Magnetization steps of spins 1/2 on a ring of 8 with a dangling site on each vertex

All 16 sites have spin s = 1/2. H = Σ J Sᵢ·Sⱼ over 16 bonds:
J = 3 on 1–2, 1–8, 2–3, 3–4, 4–5, 5–6, 6–7, 7–8
J = 2 on 1–9, 2–10, 3–11, 4–12, 5–13, 6–14, 7–15, 8–16
Bound the lowest energy E(S) of each total spin. With M the total Sᶻ, which M are provably the ground state's in H − hM?

Bounds on E(S) are rounded outwards (lower ones down, upper ones up), and the largest ε is rounded up. Gaps, steps and percentages come from the printed numbers.

The polarized state has E(8) = 8×0.75 + 8×0.5 = 10. A magnon Σ uᵢS⁻ᵢ lowers this by ε if εuᵢ = Σⱼ J sⱼ(uᵢ − uⱼ). Here Σⱼ J sⱼ is 4 on {1…8} and 1 on {9…16}, which leads to ε(ε − 2)(ε² − 5ε + 3)²(ε² − 8ε + 6)(ε⁴ − 10ε³ + (53/2)ε² − 21ε + 9/2)² = 0. The largest ε is the top root of ε² − 8ε + 6, just under 7.1623. Magnons are bosons whose hard cores and SᶻSᶻ repulsion (J > 0) only raise the energy, so E(8 − k) ≥ 10 − 7.1623k, and ε is the saturation field.

For S = 5, split H − 2M into solvable pieces and their symmetry images, whose minima add up to a lower bound. S(A) sums the spins on the sites A, and a ⊗ b → c gives the sizes of two spins and of their sum. M′ is a piece's own M:
  2 S₁·S₉ − 2M′ is least at 1/2 ⊗ 1/2 → 0: 2×(−0.75) − 2×0 = −1.5; likewise S₂·S₁₀, S₃·S₁₁, S₄·S₁₂, S₅·S₁₃, S₆·S₁₄, S₇·S₁₅ and S₈·S₁₆
  1.5 S₁·S(2,8) is least at 1/2 ⊗ 1 → 1/2: 1.5×(−1) = −1.5 [8 images]
Bonds in several pieces get their full J: 2×1.5 = 3 on 1–2 (and bonds equivalent by symmetry). The pieces' fields total 2 on every site. The sum is −8×1.5 − 8×1.5 = −24, so at M = S, E(S) ≥ −24 + 2S.

A moment bound minimizes ⟨H⟩ requiring only ⟨O†O⟩ ≥ 0 for spin polynomials O of a given degree (at degree 3, scalars and vectors on connected sites), and that S² acts as S(S+1) in the moments used. From degree 2 it also uses two facts about a sector's lowest state: ⟨[H, Sᵢ·Sⱼ×Sₖ]⟩ = 0, and ⟨[O, [H, O]]⟩ ≥ 0 for O = Σ c Sᵢ·Sⱼ. At S = 5 the sizes are 13 (<0.1 s), 402 (0.7 s) and 577 (1 s) moments. Certified bounds on E(S), with the pieces retuned for each S:
S | multiplets | magnons ≥ | pieces ≥ | degree 1 ≥ | degree 2 ≥ | degree 3 ≥ | trial ≤
7 | 15 | 2.837 | 2.000 | −20.040 | 2.837 | 2.837 | 2.838
6 | 104 | −4.325 | −6.000 | −23.209 | −3.921 | −3.765 | −3.750
5 | 440 | −11.487 | −14.000 | −25.524 | −9.203 | −9.053 | −8.988
4 | 1260 | −18.650 | −16.000 | −27.200 | −12.397 | −12.242 | −12.135
3 | 2548 | −25.812 | −16.500 | −28.398 | −14.038 | −13.853 | −13.651
2 | 3640 | −32.974 | −17.000 | −29.226 | −15.047 | −14.886 | −14.676
1 | 3432 | −40.137 | −17.500 | −29.748 | −15.693 | −15.566 | −15.408
0 | 1430 | −47.299 | −18.000 | −30.001 | −15.991 | −15.930 | −15.912

Relative to the spectrum's width, about 10 + 15.912 = 25.912, the worst gaps to the trial energies are 121% for magnons (at S = 0), 19% for pieces (at S = 5), 88% for degree 1 (at S = 7), 1.5% for degree 2 (at S = 3) and 0.81% for degree 3 (at S = 2).

M = S is lowest wherever its trial energy − hS is below the lower bound − hS′ of every other spin S′. That proves these steps below saturation:
  M = 0 between h = 0 and −15.566 + 15.912 = 0.346
  M = 3 between h = −13.651 + 14.886 = 1.235 and −12.242 + 13.651 = 1.409
  M = 4 between h = −12.135 + 13.853 = 1.718 and −9.053 + 12.135 = 3.082
  M = 5 between h = −8.988 + 12.242 = 3.254 and −3.765 + 8.988 = 5.223
  M = 6 between h = −3.75 + 9.053 = 5.303 and 2.837 + 3.75 = 6.587
  M = 7 between h = 2.838 + 3.765 = 6.603 and 10 − 2.838 = 7.162
The widest of these, at 5/8 of the full M, spans 27% of the saturation field. The table leaves M = 1 and 2 undecided. The graph is bipartite, so Lieb–Mattis gives S = 0 at h = 0 without any numerics.